A correlation in the Ashkin–Teller model on the honeycomb lattice

The infinite honeycomb lattice has sites A and B in each cell (x,y). The bonds are A–B, A–B(−1,0), A–B(0,−1) and their translates, where a bare letter means cell 0. Each site has an arrow at 0, 1, 2 or 3 right angles. δᵢⱼ is 1 for parallel arrows, oᵢⱼ is 1 for opposite ones, and both are otherwise 0. The Boltzmann weight has a factor (3/2)^δᵢⱼ · (1/2)^oᵢⱼ for each bond. Bound ⟨oᵢⱼ⟩ on sites A and B, averaged over the lattice's symmetries, in any periodic Gibbs state.

Bounds are rounded outwards (lower ones down, upper ones up), and the gaps between them come from the printed numbers.

Averaging over lattice symmetries and rotations and reflections of all the spins together keeps a state Gibbs. In a Gibbs state any finite set of free sites has Boltzmann probabilities given its boundary (the Dobrushin–Lanford–Ruelle equations), but the boundary's distribution is unknown. So any quantity's average lies between its least and greatest conditional mean, and terms that average to zero by symmetry may be added to it first. The tables give these conditional means, with one boundary state for each distinct row of means, and in each ⟨X⟩ is the wanted average.

Let site 0 = A be free, with the boundary 1 = B, 2 = B(−1,0), 3 = B(0,−1). Take X = (o₀₁ + o₀₂ + o₀₃)/3.
boundary | odds 0:1:2:3 | X
000 | 27:8:1:8 | 1/44
001 | 9:6:1:2 | 2/27
002 | 9:8:3:8 | 5/28
012 | 3:6:3:2 | 4/21
X is least at 000, so ⟨X⟩ ≥ 1/44. X is greatest at 012, so ⟨X⟩ ≤ 4/21.

Let sites 0 = B(−1,0) and 1 = A be free, with the boundary 2 = A(−1,0), 3 = A(−1,1), 4 = B, 5 = B(0,−1). Take X = o₀₁ and Y = (o₀₂ + o₀₃ + o₁₄ + o₁₅)/4. By symmetry ⟨X⟩ = ⟨Y⟩.
boundary | X | Y | X + (2/5)(X − Y) | X − (1/3)(X − Y)
0000 | 25/356 | 7/178 | 0.083 | 0.060
0001 | 7/76 | 23/304 | 0.099 | 0.087
0002 | 31/252 | 17/126 | 0.118 | 0.127
0011 | 10/81 | 1/18 | 0.151 | 0.101
0012 | 11/68 | 29/272 | 0.184 | 0.143
0013 | 8/63 | 17/126 | 0.124 | 0.130
0022 | 57/292 | 11/146 | 0.243 | 0.155
0101 | 3/34 | 7/68 | 7/85 | 0.093
0102 | 1/8 | 19/112 | 0.107 | 0.140
0103 | 1/8 | 1/8 | 0.125 | 0.125
0123 | 1/6 | 3/20 | 0.173 | 29/180
0202 | 25/196 | 3/14 | 0.093 | 0.156
0213 | 6/49 | 3/14 | 0.086 | 0.153
X + (2/5)(X − Y) is least at 0101, so ⟨X⟩ ≥ 7/85. X − (1/3)(X − Y) is greatest at 0123, so ⟨X⟩ ≤ 29/180.

Let sites 0 = B(0,−1), 1 = A(1,−1) and 2 = A be free, with the boundary 3 = A(0,−1), 4 = B(1,−1), 5 = B(1,−2), 6 = B, 7 = B(−1,0). Take X = (o₀₁ + o₀₂)/2, Y = o₀₃ and V = (o₀₃ + o₁₄ + o₁₅ + o₂₆ + o₂₇)/5. By symmetry ⟨X⟩ = ⟨Y⟩ and ⟨X⟩ = ⟨V⟩.
boundary | X | Y | V | X + (15/16)(X − Y) + (2/7)(X − V) | X + (3/8)(X − Y) − (1/6)(X − V)
00000 | 15/184 | 49/736 | 35/736 | 0.105 | 0.081
00001 | 0.093 | 49/634 | 0.077 | 0.112 | 0.096
00002 | 0.108 | 7/76 | 0.123 | 0.119 | 0.116
00011 | 37/342 | 7/76 | 0.059 | 0.137 | 0.106
00012 | 0.12586 | 21/194 | 0.09759 | 0.150 | 0.128
00013 | 29/266 | 7/76 | 0.123 | 0.121 | 0.118
00022 | 89/632 | 77/632 | 0.0725 | 0.178 | 0.137
00101 | 9/92 | 49/552 | 0.1047 | 0.10435 | 0.102
00102 | 71/616 | 7/66 | 16/105 | 0.113 | 0.125
00103 | 29/272 | 49/544 | 0.109 | 0.121 | 0.113
00111 | 3/28 | 9/86 | 3/35 | 0.116 | 0.105
00112 | 1/8 | 63/512 | 0.125 | 0.127 | 0.126
00113 | 107/924 | 7/66 | 16/105 | 0.114 | 0.126
00122 | 0.142 | 77/554 | 0.103 | 0.156 | 0.137
00123 | 17/126 | 1/8 | 109/840 | 0.146 | 0.1378
00133 | 0.1237 | 63/586 | 27/293 | 0.148 | 0.125
00202 | 1/8 | 1/8 | 11/56 | 0.105 | 0.137
00211 | 1/8 | 1/8 | 67/504 | 0.123 | 0.126
00212 | 0.1354 | 9/62 | 0.1696 | 0.116 | 0.137
00222 | 137/952 | 11/68 | 86/595 | 0.127 | 0.137
01111 | 73/664 | 81/664 | 0.065 | 0.111 | 0.098
01112 | 0.126 | 81/566 | 29/283 | 0.117 | 0.116
01122 | 22/153 | 11/68 | 62/765 | 0.145 | 0.127
01123 | 0.1445 | 81/550 | 0.1098 | 0.152 | 0.1377
01133 | 89/632 | 81/632 | 0.074 | 0.172 | 0.134
01212 | 33/244 | 81/488 | 0.138 | 0.106 | 0.124
01213 | 117/868 | 9/62 | 0.170 | 0.115 | 0.137
01222 | 103/712 | 33/178 | 0.1154 | 0.115 | 0.125
01223 | 7/48 | 27/160 | 23/160 | 0.125 | 0.137
01322 | 1/7 | 11/68 | 86/595 | 0.125 | 0.136
02222 | 43/296 | 121/592 | 0.090 | 0.106 | 0.114
X + (15/16)(X − Y) + (2/7)(X − V) is least at 00101, so ⟨X⟩ ≥ 0.1043. X + (3/8)(X − Y) − (1/6)(X − V) is greatest at 00123, so ⟨X⟩ ≤ 0.1378.

Using every such identity gives a linear program for the boundary states' probabilities. Each row below adds one set of free sites, which replaces any that it contains. Gaps are relative to |⟨oᵢⱼ⟩ − 1/4|, the distance from random states, which is 0.129 at the last row's midpoint.
region added | unknowns | ⟨oᵢⱼ⟩ ≥ | ⟨oᵢⱼ⟩ ≤ | gap | time
each single site | 4 | 0.022 | 0.191 | 131% | 0.01 s
B(−1,0), A | 18 | 0.083 | 0.159 | 59% | 0.01 s
B(0,−1), A(1,−1), A | 76 | 0.105 | 0.137 | 25% | 0.1 s
A, B, A(1,0), A(0,1) | 113 | 0.105 | 0.134 | 22% | 0.5 s
B(0,−1), A(1,−1), A, B, A(1,0) | 401 | 0.113 | 0.130 | 13% | 19 s

In row 3, the range is [0.081, 0.146] from one region and its own symmetries alone, the same with identities between single sites and [0.105, 0.138] with those between pairs. With the weight (3/2)^(δᵢⱼ) changed to w^(δᵢⱼ), row 3 gives [0.129, 0.142] at w = 8/7, [0.122, 0.140] at w = 5/4, [0.071, 0.136] at w = 2 and [0.026, 0.140] at w = 3.